First stop band for sound in a laminate of six layers

Longitudinal waves cross an infinite laminate of period 1, obeying −(p u′)′ = λ w u with λ = (2πν)². Its layers have thicknesses d = 0.25, 0.15, 0.15, 0.1, 0.25 and 0.1, moduli p = 5, 20, 2, 4, 1 and 2, and densities w = 5, 8, 3, 5, 1.5 and 5. Bound the frequencies ν₁ and ν₂ at the edges of the first gap.

Bounds are rounded outwards (lower ones down, upper ones up). Percentages come from the printed numbers, and those after “at least” are rounded down.

The edges are the two lowest antiperiodic eigenvalues λⱼ = 1/xⱼ, and by Hadamard's theorem the period's transfer matrix has (2 + tr T)/4 = Π(1 − λxⱼ). A layer with r = d/p, m = wd and φ² = λrm multiplies (u, pu′) by [[cos φ, r sin φ/φ], [−λm sin φ/φ, cos φ]]. The running product T is a power series with exact rational coefficients, shown here cut short and rounded:

through layer | r | m | T₁₁ | T₁₂ | T₂₁ | T₂₂
1 | 0.05 | 1.25 | 1 − 0.03125λ + 0.00016276λ² | 0.05 − 0.00052083λ | −1.25λ + 0.013021λ² | 1 − 0.03125λ + 0.00016276λ²
2 | 0.0075 | 1.2 | 1 − 0.045125λ + 0.00041848λ² | 0.0575 − 0.00099146λ | −2.45λ + 0.057946λ² | 1 − 0.09575λ + 0.0010218λ²
3 | 0.075 | 0.45 | 1 − 0.24575λ + 0.0066070λ² | 0.1325 − 0.0095649λ | −2.9λ + 0.12213λ² | 1 − 0.1385λ + 0.0032767λ²
4 | 0.025 | 0.5 | 1 − 0.3245λ + 0.011354λ² | 0.1575 − 0.013908λ | −3.4λ + 0.26417λ² | 1 − 0.211λ + 0.0090693λ²
5 | 0.25 | 0.375 | 1 − 1.2214λ + 0.10625λ² | 0.4075 − 0.077947λ | −3.775λ + 0.55109λ² | 1 − 0.31694λ + 0.025464λ²
6 | 0.05 | 0.5 | 1 − 1.4226λ + 0.14989λ² | 0.4575 − 0.099096λ | −4.275λ + 1.2110λ² | 1 − 0.53319λ + 0.069274λ²

The full, unrounded product has
(2 + tr T)/4 ≈ 1 − 0.4889531 λ + 0.05479071 λ² − 0.002394764 λ³ + 5.478911×10⁻⁵ λ⁴ − 7.671128×10⁻⁷ λ⁵ + …

The xⱼ are the Green's operator's eigenvalues, all positive, and Newton's identities give its traces sₙ = Σ xⱼⁿ:
s₁ = Σr Σm/4 = 0.4575×4.275/4 = 0.488953125
s₂ ≈ 0.4889531 s₁ − 0.05479071 × 2 ≈ 0.1294937
s₃ ≈ 0.4889531 s₂ − 0.05479071 s₁ + 0.002394764 × 3 ≈ 0.04371055
s₄ ≈ 0.4889531 s₃ − 0.05479071 s₂ + 0.002394764 s₁ − 5.478911×10⁻⁵ × 4 ≈ 0.01522913
s₅ ≈ 0.4889531 s₄ − 0.05479071 s₃ + 0.002394764 s₂ − 5.478911×10⁻⁵ s₁ + 7.671128×10⁻⁷ × 5 ≈ 0.005338551

Since x₁ ≤ s₁, ν₁ ≥ 0.227 (Lyapunov, Krein). The ratio sₙ/sₙ₋₁ bounds x₁ from below, being a weighted mean of the xⱼ. Likewise the roots of (s₃ − xs₂)(s₅ − xs₄) = (s₄ − xs₃)² are Ritz values, and bound x₁ and x₂ from below. From these s₂ to s₅, x² − 0.417073x + 0.0231777 ≈ 0, so x₁ ≥ 0.35104 and x₂ ≥ 0.0660. Each leaves less of s₅ for the other: x₁⁵ + x₂⁵ ≤ s₅, with x₂ ≤ x₁, gives x₁ ≤ 0.35113 and x₂ ≤ 0.0954. The exact traces confirm all four. Without rounding, in terms of ν = 1/(2π√x), and ending at other traces, against a true gap of about 0.3145 (uncertified, from the roots of 2 + tr T):

last trace | ν₁ | ν₂ | share of the gap proved
1 | ≥ 0.227 | ≥ 0.321 | none
2 | [0.265, 0.310] | ≥ 0.322 | 3.82%
3 | [0.2681, 0.2740] | ≥ 0.381 | 34.0%
4 | [0.26853, 0.26911] | [0.446, 0.815] | 56.2%
5 | [0.268588, 0.268619] | [0.520, 0.620] | 79.9%
6 | [0.2685937, 0.2685954] | [0.559, 0.592] | 92.3%
7 | [0.2685940, 0.2685942] | [0.5758, 0.5853] | 97.7%
8 | [0.2685941, 0.2685942] | [0.5809, 0.5837] | 99.3%
9 | [0.2685941, 0.2685942] | [0.58247, 0.58324] | 99.8%

Nine traces take 33 ms and forbid 0.2685942 < ν < 0.58247, a band 74% as wide as its central frequency. By their upper bounds, the two edges supply at least 71% and 15% of s₁, and 99% and 0.94% of s₃. The travel time is Σ√(rm) ≈ 0.250 + 0.0949 + 0.184 + 0.112 + 0.306 + 0.158, so Bragg's condition gives ν ≈ 0.453, inside the gap.